Anticommutation bounds for the XY model in a field on a pair of 5-rings joined through a linking site

With Pauli matrices X, Y, Z on 11 sites, H is the sum of
4XᵢXⱼ − YᵢYⱼ on i–j = 1–2, 1–5, 1–11, 2–3, 3–4, 4–5, 6–7, 6–10, 6–11, 7–8, 8–9, 9–10
−Zᵢ on every site
Bound its lowest eigenvalue E₀.

Bounds, including those on the stars' eigenvalues, are rounded outwards (lower ones down, upper ones up). Percentages come from the printed bounds.

The 35 terms alone give E₀ ≥ −12×4 − 23×1 = −71. If strings P anticommute in pairs, (Σ cP)² = Σ c². Split H into such groups, and add up their minima:
  4X₁X₂ − Y₁Y₅ − Z₁ ≥ −√18
  −Y₁Y₂ + 4X₂X₃ − Z₂ ≥ −√18
  4X₁X₅ − Y₄Y₅ − Z₅ ≥ −√18
  4X₁X₁₁ − Y₆Y₁₁ − Z₁₁ ≥ −√18
  −Y₁Y₁₁ + 4X₆X₁₁ ≥ −√17
  −Y₂Y₃ + 4X₃X₄ − Z₃ ≥ −√18
  −Y₃Y₄ + 4X₄X₅ − Z₄ ≥ −√18
  4X₆X₇ − Y₆Y₁₀ − Z₆ ≥ −√18
  −Y₆Y₇ + 4X₇X₈ − Z₇ ≥ −√18
  4X₆X₁₀ − Y₉Y₁₀ − Z₁₀ ≥ −√18
  −Y₇Y₈ + 4X₈X₉ − Z₈ ≥ −√18
  −Y₈Y₉ + 4X₉X₁₀ − Z₉ ≥ −√18
So E₀ ≥ −11×√18 − √17 ≥ −50.793.

Or split H into stars, each with the field on a site and half of each of its bonds. Their lowest eigenvalues are at least −6.187 for {1,6} and −4.243 for {2,3,4,5,7…11}, so E₀ ≥ −50.561.

From above, take a stabilizer state with Y₄Y₅ = Y₈Y₉ = +1 and X₁X₂ = X₁X₁₁ = X₂X₃ = X₄X₅ = X₆X₇ = X₆X₁₀ = X₆X₁₁ = X₈X₉ = −1. The other 25 terms average 0, as each anticommutes with one of these (Y₁Y₂ with X₁X₁₁, X₁X₅ with Y₄Y₅, Y₁Y₅ with X₁X₂, Y₁Y₁₁ with X₁X₂, Y₂Y₃ with X₁X₂, X₃X₄ with Y₄Y₅, Y₃Y₄ with X₂X₃, Y₆Y₇ with X₆X₁₀, …). So E₀ ≤ −8×4 − 2×1 = −34.

A Lanczos vector on 2048 states certifies E₀ ≤ −39.41091. Relative to that upper bound, the groups are 29% off, the stars 28% and the stabilizer state 14%. A moment bound minimizes ⟨H⟩ requiring only ⟨O†O⟩ ≥ 0, for O in the span of 1 and:
  the 33 single Paulis (49 moments after symmetry): E₀ ≥ −52.361, 33% off
  the 35 terms, knowing only which anticommute (Lovász): E₀ ≥ −50.686, 29% off
  the terms, with their true products (139 moments): E₀ ≥ −50.593, 28% off
  + all strings on a site or bond (429 moments, 0.3 s): E₀ ≥ −42.710, 8.4% off
  + products of touching terms (756 moments, 1 s): E₀ ≥ −39.464, 0.13% off
  + products of any two terms (4314 moments, 230 s): E₀ ≥ −39.4110, <0.001% off

Uncertified means of each type of term:
term | Lovász | last relaxation | a ground state
XX | −0.947 | −0.631 | −0.631
YY | 0.237 | 0.359 | 0.359
Z | 0.217 | 0.436 | 0.436